The saturation field of the spin-1 Heisenberg bond-alternating chain with biquadratic exchange

Each cell n ∈ ℤ has spins aₙ and bₙ of length 1 (ħ = 1), and

H = H₀ − h Sᶻ_total, with H₀ = Σₙ [aₙ·bₙ + 2 bₙ·aₙ₊₁ − (aₙ·bₙ)² − 2 (bₙ·aₙ₊₁)²].

Bracket h_sat, the least h at which the polarized state is a ground state.

Bounds and percentage ranges are rounded outwards (lower ends down, upper ends up). Excesses come from the printed numbers.

The polarized state has ⟨H₀⟩ = 1 + 2 × 1 − 1 − 2 × 1 = 0 per cell. A magnon (one spin lowered by a step) of momentum k costs an eigenvalue of h + T, where the Hermitian matrix T has

T_aa = −3, T_bb = −3, T_ab = 1 + 2 e^(−ik).

With u = cos k, det(h + T) = h² − 6h − 4u + 4. This is h(h − 6) at k = 0 and (h − 4)(h − 2) at k = π. Over all k, the largest root in h occurs at k = 0. Below it a magnon lowers the energy, so h_sat ≥ h₁ = 6, where det(h + T) = −4(u − 1).

N magnons that change H₀ by E prove h_sat ≥ −E/N. A site named twice is lowered twice. On Bloch sums of the magnon pairs a₁a₁, a₁b₁, b₁b₁ and b₁a₂ with momentum 0, H₀ changes by [[−9, 2, −3, 4], [2, −6, 2, 0], [−3, 2, −9, 4], [4, 0, 4, −6]], with lowest level at most −15.9999, so h_sat ≥ 7.9999, above h₁. Each row below limits the span from the first magnon to the last, in sites ordered a₁, b₁, a₂, …, which cramps the larger N.

N | greatest span | states | momentum | mean span | h_sat ≥ | above h₁?
2 | 48 | 98 | 0 | 0.4 | 8.1077 | yes
3 | 24 | 648 | 0 | 9.1 | 7.3994 | yes
4 | 12 | 860 | 0 | 7.0 | 8.0512 | yes
5 | 8 | 756 | 0 | 6.0 | 7.4609 | yes
6 | 6 | 432 | 0 | 4.9 | 7.2499 | yes

The two magnons favour a₁a₁ (34%), b₁b₁ (34%) and b₁a₂ (23%), with the rest spread over other configurations.

From above, H is the sum of the translates of

K = a₁·b₁ + 2 b₁·a₂ − (a₁·b₁)² − 2 (b₁·a₂)² − h[(1/2) (aᶻ₁ + aᶻ₂) + bᶻ₁],

whose polarized state lies below all its states with 1, 2, 3 and 4 magnons beyond h ≈ 6.562, 9.5904, 7.384 and 6.124 respectively (no larger number needs more than the highest of these), so h_sat ≤ 9.591. Longer runs of sites, and added terms that cancel between translates, give these upper bounds:

best cluster tried of each length | equal shares | best terms added | excess over 8.1077 | time
a₁b₁a₂ | 9.591 | 8.450 | 4.2% | 0.07 s
b₁…a₃ | 9.646 | 8.202 | 1.2% | 0.1 s
a₁…a₃ | 9.735 | 8.133 | 0.31% | 0.3 s
b₁…a₄ | 9.001 | 8.1172 | 0.12% | 1 s

So 8.1077 ≤ h_sat ≤ 8.1172, which exceeds h₁ by 35.1 to 35.3%. The lower bound comes from the row with N = 2 and greatest span 48, and the upper from the row b₁…a₄, by separate certificates that are not printed.

With coupling g on (bₙ·aₙ₊₁)², and 2, 3 and 4 magnons kept within spans of only 32, 16 and 10 sites, which can understate or hide their binding:

g | h₁ | reached at | from 2 to 4 magnons | best upper bound on b₁…a₄
−0.5 | 6 | k = 0 | 6.3486 (N = 2) | 6.4085
−1 | 6 | k = 0 | 6.8548 (N = 2) | 6.8884
−3 | 6 | k = 0 | 9.4881 (N = 2) | 9.4917
−4 | 6 | k = 0 | 10.9188 (N = 2) | 10.9205
−6 | 6 | k = 0 | 13.8424 (N = 2) | 13.8430